Frustrating spins 1/2 on an 8-site fragment of the triangular lattice

All 8 sites have spin s = 1/2. H = Σ J Sᵢ·Sⱼ over 9 bonds:
J = 3 on 3–5, 4–5, 5–6
J = 1 on 1–2, 2–3, 6–7, 7–8
J = x on 3–4, 4–6
As x rises from 0, bound the first point x* at which the ground state's total spin changes.

Bounds are rounded outwards (lower ones down, upper ones up), and the intercepts and slopes of the states' lines are rounded up. Percentages come from the printed bounds.

Write H = A + xB. For x ≤ 0, Lieb–Mattis applies to the sublattices {1,3,4,6,8} and {2,5,7}, of spins 5×1/2 = 5/2 and 3×1/2 = 3/2, so S = 1. Let E be the lowest energy with S = 1, and F that of the other 4 sectors. Certified diagonalization (<0.1 s) gives, at x = 0:
S | multiplets | energy ≥ | slope ⟨B⟩ ≤
0 | 14 | −5.080 | 0.425
1 | 28 | −5.546 | 0.476
2 | 20 | −4.272 | 0.478
3 | 7 | −2.851 | 0.499
4 | 1 | 3.249 | 0.501

Split B into solvable pieces, with S(…) summing spins:
  S₄·S(3,6) ≥ −(1/2)×(1 + 1) = −1
So B ≥ −1. By Weyl, F ≥ −5.08 − x while E's state at x = 0 gives E ≤ −5.545 + 0.476x, so x* ≥ 0.465/1.476 ≥ 0.315.

E and F are concave, so they lie above their chords and below their states' lines ⟨A⟩ + x⟨B⟩. The spin holds while one of E's lines is under F's chords, and has changed once one of F's lines is under E's chords. A coarse scan first finds the spin changed at x = 1.5, so start there.
x = 1.5: E ≥ −4.888 with line −5.324 + 0.292x, and F ≥ −5.382 (S = 0) with line −3.979 − 0.934x.
  −5.545 + 0.476x minus F's chord is −0.465 at 0 and 0.551 at 1.5, so x* ≥ 1.5×0.465/1.016 ≥ 0.68.
  −3.979 − 0.934x minus E's chord is 1.567 at 0 and −0.492 at 1.5, so x* ≤ 1.5×1.567/2.059 ≤ 1.15.
x = 1: E ≥ −5.083 with line −5.521 + 0.439x, and F ≥ −4.941 (S = 0) with line −4.15 − 0.789x.
  [0, 1] is safe: at worst, at 1, −5.082 < −4.941.
  −5.521 + 0.439x minus F's chord is −0.141 at 1 and 0.5195 at 1.5, so x* ≥ 1 + 0.5×0.141/0.6605 ≥ 1.106.
  −4.15 − 0.789x minus E's chord is 0.144 at 1 and −0.4455 at 1.5, so x* ≤ 1 + 0.5×0.144/0.5895 ≤ 1.123.
x = 1.13: E ≥ −5.0264 with line −5.5053 + 0.4239x, and F ≥ −5.0475 (S = 0) with line −4.0832 − 0.8532x.
  −5.5053 + 0.4239x minus F's chord is −0.1404 at 1 and 0.021207 at 1.13, so x* ≥ 1 + 0.13×0.1404/0.161607 ≥ 1.1129.
  −4.0832 − 0.8532x minus E's chord is 0.1466 at 1 and −0.020916 at 1.13, so x* ≤ 1 + 0.13×0.1466/0.167516 ≤ 1.1138.

So 1.1129 ≤ x* ≤ 1.1138. The width is 0.081% of the lower end, and Weyl's bound reached 28% of that end. To first order in x, S = 0 would cross at (−5.08 + 5.546)/(0.476 − 0.425) ≈ 9.14. Classical spins start to cant near 1.00. Further diagonalization finds a ground state with S = 0 at x = 1.12, 1.5, 2, 3, 5 and 10.